CH₃ torsion in chloro(methyl)silane: the A–E splitting

The CH₃ group of chloro(methyl)silane (SMILES C[SiH2]Cl) turns about its C–Si bond. In cm⁻¹, on 2π-periodic functions,

H = −5.58 d²/dφ² + V, V = 609(1 − cos 3φ)/2 + 4(1 − cos 6φ)/2.

V was fitted to MP2/def2-TZVPP energies along a relaxed scan, and F = 5.58 comes from the reduced moment of inertia; the rounded numbers define H.

H mixes the waves exp(imφ) only within a class of m modulo 3. Let E_A and E_E be the lowest levels for m ≡ 0 and m ≡ 1, and bound δ = E_E − E_A. All claims are about this model, not about experiment.

Bounds, including derived ones, are rounded outwards (lower ones down, upper ones up). Widths, ratios and the difference of two Ritz values come from the printed numbers.

With c = cos 3φ, V = 308.5 − 304.5c − 4c² ≥ 0. The positive function exp(bc) has local energy Hψ/ψ = V + 50.22(bc − b²(1 − c²)). At b = 1.63 that is 175.0705 − 222.6414c + 129.4295c², least at c = 0.860, so by Barta's inequality both levels are at least 79.32.

In plane waves the diagonal is 5.58m² + 306.5, and m is coupled to m ± 3 by −152.25 and to m ± 6 by −1. For E_E keep the 5 waves m = −5, −2, 1, 4, 7, whose diagonal entries are 446, 328.82, 312.08, 395.78, 579.92. The lowest eigenvector of this block is about (0.248, 0.578, 0.661, 0.390, 0.122), and gives E_E ≤ 88.61.

Since V ≥ 0 and E_E ≤ 88.7, on the omitted waves H − E_E is at least the diagonal matrix 5.58m² − 88.7, which is 268.42 at m = −8, 469.3 at m = 10, 586.48 at m = −11 and 854.32 at m = 13, and larger beyond. Eliminating them (a Schur complement) therefore takes at most Σₘ H_am H_mb/(5.58m² − 88.7) from the block, as a matrix in a and b. The corners lose 152.25²/268.42 + 1²/586.48 = 86.359 at m = −5 and 152.25²/469.3 + 1²/854.32 = 49.394 at m = 7; the off-diagonal entries beside them lose 0.567 and 0.324, and the diagonal loses 0.00373 at m = −2 and 0.00213 at m = 4. With 80.64 subtracted from its diagonal, the lowered block has the positive pivots 279.0, 164.5, 89.49, 52.92, 0.098. So E_E ≥ 80.64.

Keeping more waves of least |m| in each class gives:

waves | E_A | E_E | δ | width/final δ | time
1 | ≤ 306.5 | ≤ 312.1 | no bound | – | 1 ms
3 | [−47, 115] | [−774, 118] | [−889, 165] | 840000 | 8 ms
5 | [82.77, 87.65] | [80.64, 88.61] | [−8, 6] | 11000 | 20 ms
7 | [85.04, 85.20] | [85.00, 85.27] | [−0.20, 0.23] | 340 | 30 ms
9 | [85.0916, 85.0939] | [85.0922, 85.0972] | [−0.0017, 0.0056] | 5.8 | 40 ms
11 | [85.092075, 85.092094] | [85.093329, 85.093379] | [0.001235, 0.001304] | 0.055 | 60 ms
13 | [85.092077934, 85.092078022] | [85.09333730, 85.09333759] | [0.00125927, 0.00125966] | 0.00031 | 80 ms
15 | [85.092077943, 85.092077945] | [85.093337337, 85.093337339] | [0.001259392, 0.001259396] | 3.2×10⁻⁶ | 100 ms

With 1 wave the omitted floor, 50.22 at |m| = 3, is not above the rounded upper bound 306.5, so E_A has no Schur bound. Barta's bound misses E_A by 5.8, or 4600 times δ, and the Schur bound overtakes it with 5 waves. The two levels' brackets separate with 11 waves. The difference of two Ritz values is no bound: with 9 waves it is 0.0033. For chloro(methyl)silane the splitting is 37.755 to 37.756 MHz, 0.000226 of the free rotor's value 5.58 cm⁻¹.

Changing one thing at a time:

change | waves | E_A | δ | lower end/0.001259392
CD₃ (F = 2.95) | 19 | [62.581, 62.582] | [5.750×10⁻⁶, 5.751×10⁻⁶] | 0.00457
CT₃ (F = 2.07) | 21 | [52.675, 52.676] | [1.275×10⁻⁷, 1.276×10⁻⁷] | 0.000101
cos 6φ term dropped | 15 | [84.174, 84.175] | [0.00130277, 0.00130278] | 1.03
coefficient 609 lowered to 520 | 13 | [78.493, 78.494] | [0.003199, 0.003200] | 2.54
coefficient 609 raised to 700 | 15 | [91.359, 91.360] | [0.0005150, 0.0005151] | 0.409

Without the term in cos 6φ H is Mathieu's operator with q = 609/50.22 ≈ 12.1266. The deep-well formula 301.32·√(2/π)·q^(3/4)·exp(−4√q) gives 0.001394, which is 1.07 times the certified 0.00130277.

Gaps and ratios use the printed bounds unless stated. Intermediate decimals and uncertified values are each rounded from full precision. The final splitting is the row with 15 waves.